Building the Kantorovich potential of four electrons on 11 sites of a simple cubic lattice

A finite lattice model has four electrons, at most one per site. The sites are A (1,0,0), B (2,0,0), C (2,1,0), D (0,0,1), E (1,0,1), F (0,1,1), G (1,0,2), H (1,0,3), J (2,0,3), K (1,1,3), L (1,0,4). The Coulomb pair energy 36/r is rounded to w = 36, 25, 21, 18, 16, 15, 13, 12, 11, 11, 9, 9, 8 at squared distances r² = 1, 2, 3, 4, 5, 6, 8, 9, 10, 11, 16, 17, 18. The mean occupations are ρ = A 0.2, B 0.2, C 0.2, D 0.2, E 0.4, F 0.2, G 0.8, H 0.4, J 0.4, K 0.8, L 0.2. A plan is a mixture of configurations (lists of occupied sites) with these means, and V is the least mean repulsion of any plan. No quantum state with these occupations has less.

The pair energies are
   B  C  D  E  F  G  H  J  K  L
A 36 25 25 36 21 18 12 11 11  9
B    36 16 25 15 16 11 12 11  9
C       15 21 16 15 11 11 11  8
D          36 36 25 16 13 15 11
E             25 36 18 16 16 12
F                21 15 12 16 11
G                   36 25 25 18
H                      36 36 36
J                         25 25
K                            25

Given any potential u on the sites, call a configuration's repulsion minus its sum of u its net energy. If c is the lowest of the 330 net energies, averaging gives V ≥ c + Σ u_i ρ_i. Start from u = 0. The lowest configurations are CDJL, CFJL, so V ≥ c = 15 + 11 + 8 + 13 + 11 + 25 = 83.

If every lowest configuration has at most k electrons in a set S, but ρ(S) > k, raising u on S by δ gains δ(ρ(S) − k), until a fuller configuration ties. Each step scans many sets for an S with a large gain. It lists the configurations that are lowest, then one that ties with them soonest and its present net energy.
1. S = EGHJK has ρ = 2.8 but gets 1 from CDJL, CFJL. CDJK has 2 there, at 90, so δ = 7. Now u = (0, 0, 0, 0, 7, 0, 7, 7, 7, 7, 0), c = 76, V ≥ 95.6.
2. S = GHK has ρ = 2 but gets at most 1 from CDJK, CDJL, CFJL. CGKL has 2 there, at 102 − 7 − 7 = 88, so δ = 12. Now u = (0, 0, 0, 0, 7, 0, 19, 19, 7, 19, 0), c = 64, V ≥ 107.6.
3. S = DEFGHJKL has ρ = 3.4 but gets 3 from CDJK, CGKL. EFJK has 4 there, at 110 − 7 − 7 − 19 = 77, so δ = 13. Now u = (0, 0, 0, 13, 20, 13, 32, 32, 20, 32, 13), c = 25, V ≥ 112.8.
4. S = AEGH has ρ = 1.8 but gets at most 1 from CDJK, CGKL, EFJK. AGKL has 2 there, at 106 − 32 − 32 − 13 = 29, so δ = 4. Now u = (4, 0, 0, 13, 24, 13, 36, 36, 20, 32, 13), c = 21, V ≥ 116.
5. S = GH has ρ = 1.2 but gets at most 1 from AGKL, CEHK, CGKL, EFHK, EFJK. BFGH has 2 there, at 114 − 13 − 36 − 36 = 29, so δ = 8. Now u = (4, 0, 0, 13, 24, 13, 44, 44, 20, 32, 13), c = 13, V ≥ 117.6.
6. S = DEG has ρ = 1.4 but gets 1 from AGKL, BFGH, CEHK, CFGH, CGKL, EFHK. CDGH has 2 there, at 118 − 13 − 44 − 44 = 17, so δ = 4. Now u = (4, 0, 0, 17, 28, 13, 48, 44, 20, 32, 13), c = 9, V ≥ 119.2.
7. S = EGJ has ρ = 1.6 but gets 1 from AGKL, BFGH, CDGH, CDGK, CEHK, CFGH, CGKL, DGKL, EFHK. AGJK has 2 there, at 115 − 4 − 48 − 20 − 32 = 11, so δ = 2. Now u = (4, 0, 0, 17, 30, 13, 50, 44, 22, 32, 13), c = 7, V ≥ 120.4.

The lowest configurations can now be mixed into ρ, and such a plan attains the bound:
probability | configuration | repulsion | sum of u
0.2 | AGJK | 18 + 11 + 11 + 25 + 25 + 25 = 115 | 108
0.2 | BFGH | 15 + 16 + 11 + 21 + 15 + 36 = 114 | 107
0.2 | CEHK | 21 + 11 + 11 + 18 + 16 + 36 = 113 | 106
0.2 | DGJK | 25 + 13 + 15 + 25 + 25 + 25 = 128 | 121
0.2 | EGKL | 36 + 16 + 12 + 25 + 18 + 25 = 132 | 125
Hence V = 0.2·115 + 0.2·114 + 0.2·113 + 0.2·128 + 0.2·132 = 120.4, which is 33.56 below the mean field, Σ_{i<j} w_ij ρ_i ρ_j = 153.96. Relative to that 33.56, the gap was 111% initially, 38% after step 2, 13% after step 4 and 3.6% after step 6.

An error in the potential leaves the bound valid, at this price:
change | a lowest configuration | change in c | change in Σ u_i ρ_i | loss
u_G + 5 | AGJK | −5 | 4 | 1
u_G − 5 | CEHK | 0 | −4 | 4
u_E + 5 | CEHK | −5 | 2 | 3
u_E − 5 | AGJK | 0 | −2 | 2
u_J + 5 | AGJK | −5 | 2 | 3
u_J − 5 | AGKL | 0 | −2 | 2
u_B + 5 | BFGH | −5 | 1 | 4
u_B − 5 | AGJK | 0 | −1 | 1